Proving the ground-state spin of an eight-site piece of the square lattice as a site energy varies

The sites, with one orbital each, lie on a square grid:

 1   2
 3   4   5   6
 7   8

The nine nearest-neighbour bonds are 1–2, 3–4–5–6, 7–8, 1–3, 2–4, 3–7 and 4–8. The Hamiltonian is H = −t Σ hᵢⱼ + Σ εᵢnᵢ + U Σ nᵢ↑nᵢ↓, where hᵢⱼ = Σσ (c†ᵢσ cⱼσ + h.c.) hops along a bond. Here t = 1 and U = 6, so energies are in units of t. The site energy εᵢ is −1 on site 6, and 0 elsewhere.

Let H(λ) be this Hamiltonian with the energy of site 4 lowered by λ. E(S) is the finite model's lowest energy with six electrons and total spin S. Which spin is lowest at each point of 2 ≤ λ ≤ 5?

Lower bounds are rounded down, intervals where the spin is proved are rounded inwards, and those that contain a crossing outwards. Percentages come from the printed intervals.

Values on a grid prove nothing in between, but each E is a minimum of functions linear in λ, and so is concave. It therefore lies above the chord through any two lower bounds, between their points, and below the straight line ⟨H(λ)⟩ of any one trial state, whose slope is that state's occupation of the shifted sites, with a minus sign. The lower bounds below come from verified Cholesky factorizations (the numbers of multiplets are 1176 for S = 0 and 1512 for S = 1; 6.7 s in all), and the lines from the lowest state at each point, rounded upwards.

λ | E(0) ≥ | line above E(0) | E(1) ≥ | line above E(1) | other spins ≥
2 | −8.3527 | −6.5682 − 0.8921λ | −8.2660 | −6.3433 − 0.9612λ | −7.7282
3 | −9.3071 | −6.2603 − 1.0155λ | −9.2832 | −6.0672 − 1.0719λ | −8.7555
3.4 | −9.7231 | −6.1046 − 1.0642λ | −9.7207 | −5.9267 − 1.1158λ | −9.1978
3.5 | −9.8301 | −6.0623 − 1.0764λ | −9.8329 | −5.8882 − 1.127λ | −9.3112
4 | −10.3839 | −5.8264 − 1.1393λ | −10.4107 | −5.6716 − 1.1847λ | −9.8962
5 | −11.5901 | −5.213 − 1.2753λ | −11.6578 | −5.095 − 1.3125λ | −11.1615

The lines above E(1) from λ = 4 and 5 meet at λ ≈ 4.51174, at a height of −11.0167. The nearest rival chord, under E(0), is at −11.0012 there and clears both ends too, so S = 1 on that whole interval. Between λ = 3.4 and 3.5, the chord under E(1) minus the line −6.1046 − 1.0642λ above E(0) goes from 0.00218 to −0.0036, which gives S = 0 from 3.4 up to 3.437. Between λ = 3.5 and 3.4, the chord under E(0) minus the line −5.8882 − 1.127λ above E(1) goes from 0.0026 to −0.0031, which gives S = 1 from 3.5 down to 3.455. The points were chosen one at a time, each near the middle of a long stretch that was still open. Using every interval's chords and the lines from its two ends, they decide this much:

point added | proved | share of the range left open
2 and 5 | S = 0 on (2, 2.36); S = 1 on (4.72, 5) | 79%
4 | S = 0 on (2, 2.47); S = 1 on (3.85, 5) | 46%
3 | S = 0 on (2, 3.21); S = 1 on (3.76, 5) | 18%
3.5 | S = 0 on (2, 3.36); S = 1 on (3.47, 5) | 3.7%
3.4 | S = 0 on (2, 3.437); S = 1 on (3.455, 5) | 0.60%

The singlet and the triplet cross somewhere in 3.437 ≤ λ ≤ 3.455. At λ = 3.4 their lines' slopes are −1.0642 and −1.1158, so raising λ favours the triplet.